Building a superpotential for a spiked oscillator in two dimensions, one function at a time

In the continuum in two dimensions, H = −∇² + V(r) (ħ = 1, mass ½), with V(r) = r² + 100/r³. Bound the lowest level E with m = 0 and with |m| = 1 by factorizing H. Errors are relative to the kinetic energy.

Bounds are rounded outwards (lower ones down, upper ones up). Errors come from the printed numbers, unless stated otherwise; those marked "under" are worst cases, rounded up.

For m = 0 and any φ(r), let A = d/dr − 1/(2r) + φ. On reduced radial functions H = A†A + L, where L = V + φ′ + φ/r − φ², so E ≥ inf L (Barta), as A†A ≥ 0. If the solution of Au = 0 has a finite norm and energy, it gives the upper bound ⟨L⟩. Maximizing inf L is a convex problem. Of 34 candidate terms, each step adds the one that does best and can be rounded and proved in interval arithmetic, with near ties going to the shorter formula. A few of the others, picked by rank, are compared with it, using unrounded and uncertified optima. The tables give each step's bounds, L at a few radii, and the time to round and prove the lower bound. Errors are measured from the middle of the node count's interval.

1. Alone, r leaves an error of 189%. Using r e^(−r²) instead would make it about the same, and using r/√(100 + r²) instead would make it about the same. With φ = 0.1r, L = 100/r³ + 0.2 + 0.99r² ≥ 12.49, tightest at r ≈ 2.7.
2. Adding r e^(−r) removes 93% of the error. That gain would be 99% as large with e^(−0.5r), 81% with 1/(1 + r) and 23% with √r. With φ = 0.78r − 11.84r e^(−r), L = 100/r³ + 1.56 + 0.3916r² − 23.68e^(−r) + 11.84r e^(−r) + 18.4704r²e^(−r) − 140.1856r²e^(−2r) ≥ 14.46, tightest at r ≈ 2.5 and 3.8.
3. Adding 1/r^(3/2) removes 89% of the error. That gain would be 81% as large with r e^(−r²), 32% with √r and 12% with 1/√r. With φ = 0.876r − 2.4r e^(−r) − 9.08/r^(3/2), L = 17.5536/r³ + 4.54/r^(5/2) + 15.90816/√r + 1.752 + 0.232624r² − 43.584e^(−r)/√r − 4.8e^(−r) + 2.4r e^(−r) + 4.2048r²e^(−r) − 5.76r²e^(−2r) ≥ 14.591, tightest at r ≈ 3.2.
4. Adding e^(−0.2r) removes 99.6% of the error. That gain would be 99% as large with 1/(5 + r). With φ = 0.9738r + 0.277r e^(−r) − 9.8823/r^(3/2) − 0.97588e^(−0.2r), φ′ = 0.9738 + 0.277(1 − r)e^(−r) + 14.82345/r^(5/2) + 0.195176e^(−0.2r) and L ≥ 14.607081, tightest at r ≈ 2.1, 2.9 and 3.8.
5. Adding r e^(−0.25r²) removes 66% of the error. That gain would be 106% as large with r/√(4 + r²) (which couldn't be rounded and proved). With φ = 0.9759r + 0.44r e^(−r) − 9.9181/r^(3/2) − 1.00794e^(−0.2r) − 0.0195321r e^(−0.25r²), φ′ = 0.9759 + 0.44(1 − r)e^(−r) + 14.87715/r^(5/2) + 0.201588e^(−0.2r) + 0.00976605(r² − 2)e^(−0.25r²) and L ≥ 14.607124, tightest at r ≈ 2.6.

A validated node count gives 14.60714576 < E < 14.60714577, with a kinetic energy near 1.12.
step | lower | error | upper | error | L(2) | L(2.4) | L(2.9) | L(3.4) | L(4) | time
1 | 12.49 | 189% | ∞ | – | 16.66 | 13.14 | 12.63 | 14.19 | 17.60 | 4 ms
2 | 14.46 | 13% | ∞ | – | 15.35 | 14.49 | 14.52 | 14.51 | 14.48 | 20 ms
3 | 14.591 | 1.4% | 14.60737 | 0.020% | 14.611 | 14.598 | 14.596 | 14.599 | 14.734 | 40 ms
4 | 14.607081 | 0.0058% | 14.607145793 | under 3×10⁻⁶% | 14.607098 | 14.607150 | 14.607082 | 14.607110 | 14.607153 | 90 ms
5 | 14.607124 | 0.0019% | 14.607145768 | under 8×10⁻⁷% | 14.607168 | 14.607138 | 14.607133 | 14.607129 | 14.607232 | 0.1 s

Refitting without one term multiplies the final unrounded error by 1500 (r), 8.9 (r e^(−r)), 900 (1/r^(3/2)), 100 (e^(−0.2r)) and 3.4 (r e^(−0.25r²)). At step 5 the dual optimum (uncertified), the lowest-energy distribution that these terms can't rule out, puts probabilities 0.050, 0.607 and 0.343 at r ≈ 1.86, 2.62 and 3.49. Its ⟨r⟩ ≈ 2.88 and ⟨V⟩ ≈ 13.5 compare with the true 2.88 and 13.5.

For |m| = 1, L = V + φ′ + 3φ/r − φ².

1. Alone, r leaves an error of 149%. Using r/√(100 + r²) instead would make it about the same, and using r/(100 + r²) instead would make it about the same. With φ = 0.3r, L = 100/r³ + 1.2 + 0.91r² ≥ 12.88, tightest at r ≈ 2.8. Here u = r^(3/2) exp(−0.15r²).
2. Adding 1/r^(3/2) removes 95% of the error. That gain would be 97% as large with r e^(−r). With φ = 0.89r − 9.55/r^(3/2), L = 8.7975/r³ − 14.325/r^(5/2) + 16.999/√r + 3.56 + 0.2079r² ≥ 14.65, tightest at r ≈ 2.9. Here u = r^(3/2) exp(−19.1/√r − 0.445r²).
3. Adding r e^(−0.5r) removes 99% of the error. That gain would be 99.7% as large with e^(−0.1r). With φ = 0.958r − 9.365/r^(3/2) − 0.3477r e^(−0.5r), L = 12.296775/r³ − 14.0475/r^(5/2) + 17.94334/√r + 3.832 + 0.082236r² − 6.512421e^(−0.5r)/√r − 1.3908e^(−0.5r) + 0.17385r e^(−0.5r) + 0.6661932r²e^(−0.5r) − 0.12089529r²e^(−r) ≥ 14.7364, tightest at r ≈ 2.3 and 3.3.

A validated node count gives 14.73748569 < E < 14.73748570, with a kinetic energy near 1.25.
step | lower | error | upper | error | L(2) | L(2.4) | L(2.9) | L(3.4) | L(4) | time
1 | 12.88 | 149% | 36.4 | 1730% | 17.34 | 13.68 | 12.95 | 14.26 | 17.32 | 4 ms
2 | 14.65 | 7.0% | 14.7392 | 0.14% | 14.979 | 14.761 | 14.651 | 14.734 | 15.076 | 20 ms
3 | 14.7364 | 0.087% | 14.7374871 | 0.00011% | 14.7397 | 14.7366 | 14.7369 | 14.7366 | 14.7449 | 40 ms

At step 3 the dual optimum (uncertified), the lowest-energy distribution that these terms can't rule out, puts probabilities 0.40 and 0.60 at r ≈ 2.32 and 3.27. Its ⟨r⟩ ≈ 2.89 and ⟨V⟩ ≈ 13.5 compare with the true 2.89 and 13.5.

These factorizations alone put the excitation energy between 0.1292 and 0.1304.